Boundary terms in a cluster bound for the Hubbard model on the sawtooth chain at n = 11/8

Spin-½ electrons move on an infinite one-dimensional lattice with sites A and B in each cell. Each cell's bonds, with the far end's cell offset in brackets, are of two types:
  α (base): A–A(1), with t = 1
  β (teeth): A–B, B–A(1), with t = 1.4
Coordination numbers are 4 for A, and 2 for B.

  H = −Σ_bonds t T_ij + Σ_sites U d_i,

with T_ij = Σ_σ (c†_iσ c_jσ + h.c.), n_i = n_i↑ + n_i↓ and d_i = n_i↑ n_i↓. Here U = 1. There are n = 11/8 electrons per site, or 11/4 per cell, and e is the ground-state energy per site.

Take the cluster A0 B0 A1 B1 A2 B2, with sites numbered 1 to 6 in that order. Sites are named by position, so B1 is site B of cell 1. Which equalities between the means of equivalent operators raise its lower bound on e most, once the weights of H's own terms are optimized?

Bounds are rounded outwards (lower ones down, upper ones up). Gaps and percentages come from the printed numbers.

Averaging a ground state over the lattice's symmetries keeps its energy and gives equivalent terms equal means. So if a cluster operator h has the same total coefficient, for each type of term, as one cell of H − μ Σ n_i, then 2e − 2.75μ = ⟨h⟩, which is at least the lowest level λ of h over all sectors of particle number and Sᶻ. Each bound has its own best μ, and a cluster's means refer to a mixture of the lowest states of h with the right density. The cluster has the bonds α 13 35, β 12 23 34 45 56. Equal weights give
  h = −0.5(T_13 + T_35) − 0.56(T_12 + T_23 + T_34 + T_45 + T_56) + (1/3)(d_1 + d_2 + d_3 + d_4 + d_5 + d_6) − μ[(1/3)(n_1 + n_2 + n_3 + n_4 + n_5 + n_6)],
and e ≥ −1.03967 at μ ≈ 2.85. The largest sector has 400 states. Some of the means that should agree are (uncertified)
  d_1 0.923, d_3 0.198, d_5 0.240;
  d_2 0.668, d_4 0.378, d_6 0.529;
  T_13 0.558, T_35 0.767;
  T_12 −0.296, T_23 1.204, T_34 1.029, T_45 0.915, T_56 1.426;
  n_1 1.923, n_3 0.920, n_5 1.014;
  n_2 1.650, n_4 1.266, n_6 1.476.
The optimized weights, at μ = 2.518, round to
  h = −0.491 T_13 − 0.509 T_35 − 0.622 T_12 − 0.739 T_23 − 0.774 T_34 − 0.656 T_45 − 0.009 T_56 + 0.01 d_1 + 0.952 d_3 + 0.038 d_5 + 0.445 d_2 + 0.559 d_4 − 0.004 d_6 − 0.416 n_1 − 1.635 n_3 − 0.467 n_5 − 1.188 n_2 − 1.329 n_4 − 0.001 n_6.
With 0, 1, 2, … electrons the lowest levels are about 0.00, −2.91, −5.58, −7.11, −8.51, −8.545, −8.563, −8.567, −8.567, −8.567, −8.529, −8.43, −8.07. The proved minimum gives e ≥ [−8.56686 + 2.518 × 2.75]/2 = −0.82118. A separate certificate, not shown, has less rounded coefficients, and its own minimum over all particle numbers gives −0.82114.

Upper bounds come from trial states. Uncorrelated sites, filled at random so as to minimize just the on-site terms, have energy 0.375. A Hartree–Fock state (local spins up to 0.25, a net spin of 0.19 per site) gives e ≤ −0.80396. Matrix-product states of bond dimension 16, 40 and 100 give e ≤ −0.80834, −0.80922 and −0.80933. A gap is the distance from a lower bound to −0.80933, relative to the energy 0.375 + 0.80933 = 1.18433 gained over the uncorrelated sites.

If operators F and G are equivalent in the lattice, a multiple of F − G may be added to h, and the best one forces ⟨F⟩ = ⟨G⟩. We write S_i for the spin at i, X_ij = Σ_σ (c†_iσ c_jσ + h.c.) n_i,−σ and Y_ij = Σ_σ (c†_iσ c_jσ + h.c.)(n_i,−σ − n_j,−σ)². For the five types of operator whose means disagree most, among simple ones on up to three orbitals, imposing just the most violated relation gives
  Y_56 − Y_12, with mean 0.365: e ≥ −0.81709;
  n_6 S_4·S_5 − n_4 S_5·S_6, with mean 0.290: e ≥ −0.81746;
  n_3 T_46 − n_1 T_24, with mean 0.251: e ≥ −0.82107;
  X_12 − X_56, with mean 0.236: e ≥ −0.81830;
  n_4 T_25 − n_4 T_36, with mean 0.232: e ≥ −0.82111.
Each step below makes such trials and keeps the best, reoptimizing all coefficients. An arrow is a translation, and ~ another symmetry.
step | F | G | their sites | ⟨F⟩, ⟨G⟩ before | both after | lower bound | its rise as a share of the starting gap
1 | Y_56 | Y_12 | A2 B2 → A0 B0 | 0.446, 0.081 | 0.235 | −0.81709 | 34%
2 | n_6 S_4·S_5 | n_4 S_5·S_6 | B2 B1 A2 ~ B1 A2 B2 | −0.020, −0.241 | −0.048 | −0.81474 | 20%
3 | n_3 n_5 n_6 | n_1 n_3 n_4 | A1 A2 B2 → A0 A1 B1 | 2.271, 2.199 | 2.265 | −0.81411 | 5.3%
4 | X_46 | X_64 | B1 B2 ~ B2 B1 | −0.355, −0.432 | −0.299 | −0.81369 | 3.6%
5 | n_2 T_46 | n_6 T_24 | B0 B1 B2 ~ B2 B0 B1 | −0.563, −0.744 | −0.632 | −0.81361 | 0.7%
6 | X_36 | X_14 | A1 B2 → A0 B1 | −0.075, −0.183 | −0.111 | −0.81327 | 2.9%
7 | Y_34 | Y_45 | A1 B1 ~ B1 A2 | 0.265, 0.216 | 0.255 | −0.81275 | 4.4%
8 | d_2 T_36 | d_6 T_25 | B0 A1 B2 ~ B2 B0 A2 | −0.048, −0.098 | −0.040 | −0.81264 | 0.9%
9 | n_3 S_2·S_5 | n_5 S_3·S_6 | A1 B0 A2 ~ A2 A1 B2 | 0.044, 0.017 | 0.035 | −0.81259 | 0.4%

At step 3 the largest mismatch, 0.102 between n_2 T_46 and n_6 T_24, would have gained 0.00004, against 0.00063 for the one kept.

Optimizing the weights of H's terms imposes 13 relations and gives −0.82114. Whole families, with P_ij = c†_i↑ c†_i↓ c_j↓ c_j↑ + h.c., S_ij = ½ c†_i σ c_j + h.c. (σ being the Pauli matrices) and R_kij = c†_k↑ c†_k↓ (c_i↓ c_j↑ + c_j↓ c_i↑) + h.c., add to that:
family | more relations | lower bound | share of that gap closed
+ d_i d_j | 8 | −0.81343 | 65%
+ n_i d_j | 20 | −0.81353 | 64%
+ X_ij | 20 | −0.81364 | 64%
+ n_k S_i·S_j | 28 | −0.81389 | 61%
+ S_i·S_j | 8 | −0.81469 | 55%
+ Y_ij | 8 | −0.81487 | 53%
+ n_i n_j | 8 | −0.81503 | 52%
+ d_k S_i·S_j | 28 | −0.81514 | 51%
+ S_k·S_ij | 28 | −0.81613 | 42%
+ n_k n_i n_j | 8 | −0.81739 | 32%
+ d_k T_ij | 28 | −0.81744 | 31%
+ P_ij | 8 | −0.81810 | 26%
+ R_kij | 28 | −0.81811 | 26%
+ n_k T_ij | 28 | −0.81831 | 24%
+ T_ij | 3 | −0.82083 | 2.6%
+ the families on up to two orbitals together | 83 | −0.81160 | 81%
The first eight families' largest mismatches at the optimized weights are d_5 d_6 0.131 against d_1 d_2 0.034; n_6 d_5 0.461 against n_2 d_1 0.366; X_12 0.677 against X_56 0.441; n_6 S_4·S_5 0.028 against n_4 S_5·S_6 −0.262; S_1·S_2 0.029 against S_5·S_6 −0.156; Y_56 0.446 against Y_12 0.081; n_5 n_6 1.814 against n_1 n_2 1.730; d_6 S_4·S_5 0.004 against d_4 S_5·S_6 −0.106.
The last row took 13 s from a warm start, and the nine chosen relations reach 90% of its gain over their starting point.

Result: −0.81160 ≤ e ≤ −0.80933, a gap of 0.19%. The lower bound comes from adding the families on up to two orbitals together, by a separate certificate that is not shown.